Which of P, Q, G, T1 and T2 are needed: one C–C σ bond and three C–N π bonds of cyanogen with its C2–C3–N4 angle at 155°

Cyanogen (C₂N₂, SMILES N#CC#N, with its heavy atoms numbered from the left), with its C2–C3–N4 angle set to 155°. It lies in the xy plane. Bond lengths in Å: N1–C2, C3–N4 1.15; C2–C3 1.38. We keep 8 electrons in 8 atom-centred combinations of RHF/6-31G orbitals, and freeze the other 18. They are 1 = sp(C2→C3), 2 = sp(C3→C2), 3 = p(N1), 4 = p(C2), 5 = pz(N1), 6 = pz(C2), 7 = p(C3), 8 = p(N4).

H = Σ h_pq E_pq + ½ Σ (pq|rs)(E_pq E_rs − δ_qr E_ps), where E_pq = a_p†a_q + b_p†b_q, and a and b annihilate up and down electrons. Our bounds are for this finite model, defined by these rounded integrals, with h_pq = h_qp, (pq|rs) = (qp|rs) = (rs|pq) and all others zero. Repulsion integrals under 3 were replaced by their mean field. All energies are in millihartree.
h11 = −3554, h22 = −3271, h33 = −2800, h44 = −3270, h55 = −2804, h66 = −3256, h77 = −2855, h88 = −2150, h12 = −571, h13 = 9, h14 = −10, h17 = −111, h18 = 32, h23 = −7, h24 = −4, h27 = 5, h28 = −39, h34 = −152, h37 = 13, h38 = −7, h47 = −111, h48 = 13, h56 = −157, h78 = −163
(11|11) = 872, (11|22) = 558, (11|33) = 330, (11|44) = 658, (11|55) = 331, (11|66) = 650, (11|77) = 408, (11|88) = 238, (22|22) = 871, (22|33) = 232, (22|44) = 413, (22|55) = 240, (22|66) = 412, (22|77) = 651, (22|88) = 333, (33|33) = 760, (33|44) = 379, (33|55) = 675, (33|66) = 366, (33|77) = 197, (33|88) = 143, (44|44) = 658, (44|55) = 369, (44|66) = 580, (44|77) = 327, (44|88) = 206, (55|55) = 745, (55|66) = 374, (55|77) = 204, (55|88) = 147, (66|66) = 641, (66|77) = 322, (66|88) = 211, (77|77) = 666, (77|88) = 377, (88|88) = 760
(12|12) = 12, (14|14) = 90, (16|16) = 88, (17|17) = 5, (24|24) = 3, (26|26) = 3, (27|27) = 84, (34|34) = 6, (35|35) = 39, (46|46) = 35, (47|47) = 4, (56|56) = 5, (78|78) = 6
(11|17) = 25, (11|27) = 14, (11|28) = −7, (11|34) = −20, (11|47) = 3, (11|48) = 3, (11|56) = −19, (11|78) = −9, (22|17) = 5, (22|27) = 7, (22|28) = −9, (22|34) = −11, (22|37) = 6, (22|56) = −10, (22|78) = −19, (33|12) = −6, (33|17) = 7, (33|34) = −15, (33|37) = 5, (33|47) = −6, (33|56) = −14, (44|12) = −9, (44|14) = 4, (44|17) = 17, (44|27) = 9, (44|28) = −4, (44|34) = −8, (44|47) = −4, (44|48) = 4, (44|56) = −8, (44|78) = −6, (55|12) = −6, (55|17) = 6, (55|34) = −13, (55|37) = 4, (55|47) = −6, (55|56) = −15, (66|12) = −9, (66|17) = 16, (66|27) = 8, (66|28) = −4, (66|34) = −8, (66|47) = −4, (66|48) = 3, (66|56) = −8, (66|78) = −6, (77|12) = −10, (77|17) = −8, (77|27) = −14, (77|34) = −7, (77|37) = 5, (77|47) = −8, (77|56) = −7, (77|78) = −9, (88|12) = −7, (88|14) = 8, (88|17) = −9, (88|18) = 6, (88|27) = 20, (88|28) = −3, (88|34) = −3, (88|47) = −6, (88|48) = 4, (88|56) = −4, (88|78) = −14
(12|47) = 4, (13|14) = −10, (13|27) = −3, (14|17) = 7, (14|24) = 4, (14|27) = 24, (14|47) = 4, (15|16) = −9, (16|25) = 3, (16|26) = 4, (16|67) = 4, (17|27) = 4, (24|27) = 7, (27|28) = −9, (27|47) = 4, (34|56) = 4, (35|46) = 5

We want the energy E of the lowest singlet to within 2. In which order should the standard conditions be added, and which make others redundant? The variational 2-RDM (two-electron reduced density matrix) lower bound, or bootstrap, is a semidefinite program. Its unknowns are the one- and two-body moments (expectation values), and it minimizes ⟨H⟩ under conditions that the true state meets. The moments that it finds, the minimizer, need not be those of any state. They can be taken real, and averaged over spin rotations and the changes of orbitals' signs that leave H unchanged. They obey the sum rules ⟨N⟩ = 8, ⟨E_pq N⟩ = 8⟨E_pq⟩ and ⟨S²⟩ = 0, with ⟨b_p†a_q S₊⟩ = 0 since S₊ = Σ a_p†b_p annihilates a singlet. The usual conditions are ⟨O†O⟩ ≥ 0 for every O that removes two electrons (the P condition), adds two (Q) or moves one (G), and each splits into a singlet and a triplet block by the spin of O. We start with Q alone. We leave aside doublet T2, which is by far the largest block. At each step we try several further conditions, and keep the cheapest that meets the target, or else the cheapest that gains at least three quarters as much as the best.

For orbital 1, say, α1 = a1†a1, β1 = b1†b1, α1′ = 1 − α1, n1 = E11, q1 = n1 − 1, S1 is its spin, and s1 projects on single occupation. A configuration lists the number of electrons in each orbital. The upper bound comes from a trial state, here the lowest singlet eigenvector, at −15850.179. Its main configurations, with their weights rounded down, are 11111111 15.3%, 20111111 5.9%, 02111111 5.9%, 11112011 4.2%, 11201111 4.1%, 11110211 3.7%. Numbers are computed in floating point unless they are called proved. Proved bounds are rounded outwards. Unproved energies and gains can be off by 1 in their last digit, as we round them so that they add up. Working uses the printed numbers, an expectation value given without working uses the unrounded moments, and a 0 may be a small number rounded.

Step 1. Q alone gives −20034.186, which leaves a gap of 4184.007. We show a few of the moments, rounded, in units of 10⁻³. We mostly pick ones that differ a lot from the trial state's, or that a test below depends on.
moment | meaning | trial state | minimizer
q3 | excess electrons in p(N1) | 28 | −2789
s3 | p(N1) singly occupied | 636 | 3789
q2q3 | excess electrons in sp(C3→C2) times excess electrons in p(N1) | −8 | 11028
q3q5 | excess electrons in p(N1) times excess electrons in pz(N1) | −104 | −2789
S2·S3 | spin correlation of sp(C3→C2) and p(N1) | 16 | −1722
E21 | an electron from sp(C2→C3) to sp(C3→C2) | 986 | 1749
E72 | an electron from sp(C3→C2) to p(C3) | −13 | −695
Against the trial state, the minimizer changes the terms of H that move no electrons by −3702.85. Among the others, it saves most on moving an electron from sp(C2→C3) to sp(C3→C2) (−987.02).

To find the numbered tests, we scan thousands of simple inequalities at the minimizer, and pick a few that it breaks, favouring short ones with a large estimated gain.

(1) This tests a diagonal element of P on p(N1) and pz(N1), with u = a3b5.
⟨u†u⟩ = ⟨α3β5⟩ = −894, which is impossible. The trial state gives 225.

(2) This tests the spins and occupations of sp(C3→C2) and p(N1) with the G operators u = a3†a2 and v = b3†b2.
⟨u†u⟩ = ⟨α2α3′⟩ = ⟨α2 − α2α3⟩ = −231 − 1370 = −1601, which is already impossible
⟨v†v⟩ = ⟨β2β3′⟩ = ⟨β2 − β2β3⟩ = −231 − 1370 = −1601, which is already impossible
⟨u†v⟩ = ⟨a2†b3†b2a3⟩ = 1148
For O = u − v, ⟨O†O⟩ = −1601 + (−1601) − 2(1148) = −5498, which is impossible. The trial state gives 500.

Erdahl's T1 condition is ⟨O†O + OO†⟩ ≥ 0 for any sum O of products of three annihilators. The three-body terms cancel. T2 is like T1, but for products of a creator followed by two annihilators. Doublet or quartet limits O to that spin.
A condition's cost is its number of Lagrange multipliers: one for an equation or inequality, and r(r + 1)/2 for each spin block with r rows, which makes 6304 for P, Q and G. Its least eigenvalue is that of its matrix at the current minimizer, in the moments' units, with a row for each distinct product of operators. Its gain is the rise in the bound when we add it and solve again.
condition | cost | least eigenvalue | gain
singlet P | 666 | −2986 | 2848.367
triplet P | 406 | −999 | 2458.636
singlet G | 2080 | −11953 | 4145.303
triplet G | 2080 | −5975 | 3278.048
doublet T1 | 14196 | −2992 | 3726.285
quartet T1 | 1596 | −1000 | 2400.415
quartet T2 | 25200 | −5978 | 3633.068
We keep singlet G, and the gap falls to 38.704.

Step 2. The unit is now 10⁻⁴.
moment | meaning | trial state | minimizer
S1·S2 | spin correlation of sp(C2→C3) and sp(C3→C2) | −4178 | −4659
S1·S6 | spin correlation of sp(C2→C3) and pz(C2) | 151 | 429
S4·S7 | spin correlation of p(C2) and p(C3) | −419 | −732
S5·S6 | spin correlation of pz(N1) and pz(C2) | −4652 | −5101
E74 | an electron from p(C2) to p(C3) | 2473 | 2723

(3) This tests the amplitude for moving an electron from p(N1) to p(N4) with the T1 operators u = a3a5a6 and v = a5a6a8, writing (u,v) for ⟨u†v + vu†⟩.
(u,u) = ⟨α3α5α6 + α3′α5′α6′⟩ = ⟨1 − α3 − α5 − α6 + α3α5 + α3α6 + α5α6⟩ = 10000 − 5172 − 5044 − 4913 + 2525 + 2586 + (−39) = −57, which is already impossible
(v,v) = ⟨α5α6α8 + α5′α6′α8′⟩ = ⟨1 − α5 − α6 − α8 + α5α6 + α5α8 + α6α8⟩ = 10000 − 5044 − 4913 − 4942 + (−39) + 2467 + 2456 = −15, which is already impossible
(u,v) = ⟨−a8†a3 + a8†a3α5 + a8†a3α6⟩ = −(−1062) + (−549) + (−556) = −43
For O = 2u + v, (O,O) = 4(−57) + (−15) + 4(−43) = −415, which is impossible. The trial state gives 28.9.

(4) This tests the amplitude for moving two electrons from sp(C2→C3) and p(C3) to sp(C3→C2) and p(N4) with the T2 operators u = b1†a1a2 and v = b8†a1a7.
(u,u) = ⟨α1β1′α2 + α1′β1α2′⟩ = ⟨β1 − α1β1 + α1α2 − β1α2⟩ = 4984 − 1932 + (−31) − 3076 = −55, which is already impossible
(v,v) = ⟨α1α7β8′ + α1′α7′β8⟩ = ⟨β8 + α1α7 − α1β8 − α7β8⟩ = 4942 + 2443 − 2323 − 3510 = 1552
(u,v) = ⟨−a2†b8†b1a7⟩ = −233
For O = 7u + v, (O,O) = 49(−55) + 1552 + 14(−233) = −4405, which is impossible. The trial state gives 1907.

condition | cost | least eigenvalue | gain
singlet P | 666 | −725 | 9.832
triplet P | 406 | −72 | 3.565
triplet G | 2080 | −568 | 20.879
doublet T1 | 14196 | −798 | 27.024
quartet T1 | 1596 | −109 | 6.330
quartet T2 | 25200 | −581 | 28.777
The last addition has cut the gain of triplet P from 2458.636 to 3.565. We keep doublet T1, and the gap falls to 11.680.

Step 3.
moment | meaning | trial state | minimizer
s1 | sp(C2→C3) singly occupied | 5615 | 5751
S2·S5 | spin correlation of sp(C3→C2) and pz(N1) | 151 | 306
S2·S6 | spin correlation of sp(C3→C2) and pz(C2) | −159 | −319
E74 | an electron from p(C2) to p(C3) | 2473 | 2603
E21² | a pair from sp(C2→C3) to sp(C3→C2) | 4331 | 4055

(5) This tests the amplitude for moving an electron from sp(C2→C3) to sp(C3→C2) with the P operators u = a1b2, v = a1b1 and w = a2b2.
⟨u†u⟩ = ⟨α1β2⟩ = 2853
⟨v†v⟩ = ⟨α1β1⟩ = 2106
⟨w†w⟩ = ⟨α2β2⟩ = 2095
⟨u†v⟩ = ⟨b2†b1α1⟩ = 2466
⟨u†w⟩ = ⟨a2†a1β2⟩ = 2456
⟨v†w⟩ = ⟨a2†b2†b1a1⟩ = 2028
For O = 7u − 4v − 4w, ⟨O†O⟩ = 49(2853) + 16(2106) + 16(2095) − 56(2466) − 56(2456) + 32(2028) = −3723, which is impossible. The trial state gives 460.

condition | cost | least eigenvalue | gain
singlet P | 666 | −90 | 4.057
triplet P | 406 | −4.1 | 0.068
triplet G | 2080 | −136 | 6.223
quartet T1 | 1596 | −8.9 | 0.166
quartet T2 | 25200 | −55 | 2.791
We keep triplet G, and the gap falls to 5.457.

Step 4.
moment | meaning | trial state | minimizer
S5·S8 | spin correlation of pz(N1) and p(N4) | −63 | 3
S6·S7 | spin correlation of pz(C2) and p(C3) | −45 | 20
S6·S8 | spin correlation of pz(C2) and p(N4) | 61 | −11
E74 | an electron from p(C2) to p(C3) | 2473 | 2553
E61² | a pair from sp(C2→C3) to pz(C2) | −66 | −136
Against the trial state, the minimizer changes the terms of H that move no electrons by −10.42. Among the others, it saves most on moving an electron from p(C2) to p(C3) (−2.30).

condition | cost | least eigenvalue | gain
singlet P | 666 | −24 | 0.673
triplet P | 406 | −9.8 | 0.053
quartet T1 | 1596 | −3.8 | 0.029
quartet T2 | 25200 | −10 | 0.505
We keep singlet P, and the gap falls to 4.784.

Step 5.
moment | meaning | trial state | minimizer
S5·S8 | spin correlation of pz(N1) and p(N4) | −63 | 2
S6·S7 | spin correlation of pz(C2) and p(C3) | −45 | 14
S6·S8 | spin correlation of pz(C2) and p(N4) | 61 | −8
E74 | an electron from p(C2) to p(C3) | 2473 | 2537
E12E74 | electrons from sp(C3→C2) to sp(C2→C3) and from p(C2) to p(C3) | 2738 | 2871

condition | cost | least eigenvalue | gain
triplet P | 406 | −3.3 | 0.007
quartet T1 | 1596 | −4.3 | 0.041
quartet T2 | 25200 | −10 | 0.435
We keep quartet T2, and the gap falls to 4.349.

We stop here, at our limit of five steps.

The bound falls short of the target.

T2′ extends T2 by letting each of its two squares add its own single annihilators, on any of the same orbitals, to O.
We are left with singlet Q, triplet Q, singlet G, doublet T1, triplet G, singlet P and quartet T2, which cost 45294 and leave 4.349. For comparison, P, Q and G leave 13.261, and all nine blocks leave 4.330. Adding all of T2′ to those, at a cost of 164856, would leave 1.075.

For the conditions that we kept, the Lagrange multipliers write H as a constant plus terms with nonnegative expectation values (a sum-of-squares certificate, too long to print). Rounding them and the trial state, checking in exact arithmetic and rounding the result outwards proves −15854.529 ≤ E ≤ −15850.179.
Evaluating the certificate in the trial state shows where the remaining gap is, rounded so as to add up: 0.182 in singlet Q, 1.769 in singlet G, 0.914 in doublet T1, 0.499 in triplet G, 0.331 in singlet P and 0.654 in quartet T2. The other condition has under 0.001.